Frustrating spins 2 on a tetrahedron with a dangling site

All 5 sites have spin s = 2. H = Σ J Sᵢ·Sⱼ over 7 bonds:
J = 1 on 1–2, 2–3, 2–4, 4–5
J = x on 1–3, 1–4, 3–4
As x rises from 0, bound the first point x* at which the ground state's total spin changes.

Bounds are rounded outwards (lower ones down, upper ones up), and the intercepts and slopes of the states' lines are rounded up. Percentages come from the printed bounds.

Write H = A + xB. For x ≤ 0, Lieb–Mattis applies to the sublattices {1,3,4} and {2,5}, of spins 3×2 = 6 and 2×2 = 4, so S = 2. Let E be the lowest energy with S = 2, and F that of the other 10 sectors. Certified diagonalization (<0.1 s) gives, at x = 0:
S | multiplets | energy ≥ | slope ⟨B⟩ ≤
0 | 16 | −15.222 | 0.843
1 | 45 | −17.155 | 5.589
2 | 65 | −19.109 | 11.358
3 | 70 | −18.174 | 10.733
4 | 64 | −16.653 | 10.455
5 | 51 | −14.298 | 10.772
The 5 sectors left out have energy ≥ −10.878.

Split B into solvable pieces, with S(…) summing spins:
  0.5 S(1,3,4)² ≥ 0
Subtract the squares' s(s+1) terms, 1.5×6 = 9. So B ≥ −9. By Weyl, F ≥ −18.174 − 9x while E's state at x = 0 gives E ≤ −19.108 + 11.358x, so x* ≥ 0.934/20.358 ≥ 0.0458.

E and F are concave, so they lie above their chords and below their states' lines ⟨A⟩ + x⟨B⟩. The spin holds while one of E's lines is under F's chords, and has changed once one of F's lines is under E's chords. A coarse scan first finds the spin changed at x = 0.5, so start there.
x = 0.5: E ≥ −14.721 with line −15.519 + 1.599x, and F ≥ −14.847 (S = 0) with line −15.143 + 0.594x.
  −19.108 + 11.358x minus F's chord is −0.934 at 0 and 1.418 at 0.5, so x* ≥ 0.5×0.934/2.352 ≥ 0.19.
  −15.143 + 0.594x minus E's chord is 3.966 at 0 and −0.125 at 0.5, so x* ≤ 0.5×3.966/4.091 ≤ 0.49.
x = 0.3: E ≥ −15.899 with line −18.693 + 9.316x, and F ≥ −15.562 (S = 1) with line −17.01 + 4.832x.
  [0, 0.3] is safe: at worst, at 0.3, −15.898 < −15.562.
  −18.693 + 9.316x minus F's chord is −0.3362 at 0.3 and 0.812 at 0.5, so x* ≥ 0.3 + 0.2×0.3362/1.1482 ≥ 0.35.
  −15.143 + 0.594x minus E's chord is 0.9342 at 0.3 and −0.125 at 0.5, so x* ≤ 0.3 + 0.2×0.9342/1.0592 ≤ 0.48.
x = 0.4: E ≥ −15.103 with line −17.568 + 6.167x, and F ≥ −15.114 (S = 1) with line −16.719 + 4.014x.
  −17.568 + 6.167x minus F's chord is −0.1559 at 0.3 and 0.0128 at 0.4, so x* ≥ 0.3 + 0.1×0.1559/0.1687 ≥ 0.3924.
  −16.719 + 4.014x minus E's chord is 0.3842 at 0.3 and −0.0104 at 0.4, so x* ≤ 0.3 + 0.1×0.3842/0.3946 ≤ 0.3974.
x = 0.395: E ≥ −15.1336 with line −17.6565 + 6.3875x, and F ≥ −15.1341 (S = 1) with line −16.742 + 4.071x.
  −17.6565 + 6.3875x minus F's chord is −0.17825 at 0.3 and 0.0006625 at 0.395, so x* ≥ 0.3 + 0.095×0.17825/0.1789125 ≥ 0.3946.
  −16.742 + 4.071x minus E's chord is 0.3783 at 0.3 and −0.000355 at 0.395, so x* ≤ 0.3 + 0.095×0.3783/0.378655 ≤ 0.3950.

So 0.3946 ≤ x* ≤ 0.3950. The width is 0.10% of the lower end, and Weyl's bound reached 12% of that end. To first order in x, S = 1 would cross at (−17.155 + 19.109)/(11.358 − 5.589) ≈ 0.339. Classical spins start to cant near 0.333. Further diagonalization finds a ground state with S = 1 at x = 0.396; S = 0 at x = 0.5; S = 1 or 2 (tied to rounding) at x = 1; S = 1 at x = 1.5; S = 2 at x = 2, 3 and 5; S = 1 at x = 10.